Exactly solvable pieces for the SU(6) Heisenberg model on the trillium lattice

SU(6) spins, each with six colours, sit on the infinite trillium lattice (a chiral cubic net with three triangles at each site). Its 3D cell has four sites (A1 to A4), and A2(0,0,−1) is A2 shifted by (0,0,−1) cells. Each cell's twelve bonds are equivalent, with J = 1: A1–A2, A1–A2(0,0,−1), A1–A3, A1–A3(0,1,0), A1–A4, A1–A4(1,0,0), A2–A3, A2–A3(1,0,0), A2–A4(1,0,1), A2–A4(1,−1,1), A3–A4(0,−1,0), A3–A4(0,−1,1).
H = Σ J Pᵢⱼ counts each bond once, and Pᵢⱼ swaps two sites' colours. Bound the ground-state energy per site, e.

Decimal bounds are rounded outwards (lower ones down, upper ones up). Gaps and percentages come from the printed numbers.

Let p be the mean of ⟨P⟩ over the bonds. There are 3 bonds per site, so e = 3p. An operator inequality on a small piece, averaged over its symmetry copies, constrains p in any state. Minimizing e under such constraints gives a lower bound. A piece's sites are numbered as listed. The sum C of all swaps within a set equals Σ (column − row) over the boxes of its Young diagram, which has at most six rows, and subsets' diagrams combine by the Littlewood–Richardson rule. Diagrams are given by row lengths, in the order of the C terms.

Single bonds allow −1 ≤ p ≤ 1, so e ≥ −3, with the optimum p = −1.

Stars.
(a) On the six-arm star {A1, A2, A3, A4, A2(0,0,−1), A3(0,1,0), A4(1,0,0)}, P₁₂+P₁₃+P₁₄+P₁₅+P₁₆+P₁₇ = C(1…7) − C(2…7) has minimum −5, at [2,1⁵] [2,1⁴] (C = −14, −9), and next −4, for example at [2,2,1³] [2,2,1,1] (C = −9, −5). Its six bonds give 6p ≥ −5, which the last optimum's −6 violates.
By (a), e = (1/2)(6p) ≥ −5/2, now at p = −5/6.

Simplices gain nothing, as p = −5/6 still satisfies the one inequality kept for these pieces: 3p ≥ −3, from equal weights on the triangle {A1, A2, A3}.

Pieces with weighted inner bonds gain nothing, as p = −5/6 still satisfies both inequalities kept for these pieces: −3p ≥ −3, from weights 1 (2–3) and −2 (1–2, 1–3) on the triangle {A1, A2, A3}; and 3p ≥ −3, from weights 2 (1–2, 1–3) and −1 (2–3) on the triangle {A1, A2, A3}.

Trial states give upper bounds.
A group of n sites, antisymmetrized in n colours, has P = −1 inside. Between groups of n and m sites with s colours in common, ⟨P⟩ = s/(nm).
Colour {A1, A1(0,0,−1), A2(0,0,−1), A3(0,0,−1), A4(1,0,0)} with 1,2,3,4,5, {A2, A4(1,0,1)} with 4,6 and {A3, A1(0,−1,0), A2(0,−1,0), A3(0,−1,0), A4(0,−1,0)} with 1,2,3,5,6, and repeat by (1,1,−1), (1,0,1) and (0,1,1). Then p = (13 × (−1) + 10 × 1/10 + 9 × 4/25 + 4 × 1/5)/36 = −61/225, so e ≤ −61/75 < −0.8133.
Colour {A1, A2, A3, A1(0,−1,0), A4(0,−1,0), A2(−1,0,−1)} with 1,2,3,4,5,6 and {A4, A3(0,1,0), A4(0,1,0), A1(−1,1,0), A3(0,1,−1), A2(−1,1,−1)} with 1,2,3,4,5,6, and repeat by (1,0,0), (0,2,−1) and (0,1,1). Then p = (14 × (−1) + 22 × 1/6)/36 = −31/108, so e ≤ −31/36 < −0.8611.
Random colours have e = 1/2, and the second state gains 49/36 on that.

Each row keeps the pieces above it, except in the last column. Gaps run from the exact fractions above to the −31/36 of the second state, relative to that gain.
pieces added | inequalities kept for these pieces (the strongest for each left side) | e ≥ | gap | e ≥ from these and single bonds
single bonds | 2 | −3.0000 | 157% | −3.0000
stars | 1 | −2.5000 | 120% | −2.5000
simplices | 1 | −2.5000 | 120% | −3.0000
pieces with weighted inner bonds | 2 | −2.5000 | 120% | −3.0000

So −2.5000 ≤ e ≤ −0.8611.

With unweighted pieces alone, the bound depends on the number of colours as follows:
colours | inequalities that decide | e ≥
2 | 3p ≥ 0 (triangle) | 0
3 | 6p ≥ −2 (six-arm star) | −1
4 | 6p ≥ −3 (six-arm star) | −3/2
5 | 6p ≥ −4 (six-arm star) | −2
6 | 6p ≥ −5 (six-arm star) | −5/2
8 | p ≥ −1 (bond) | −3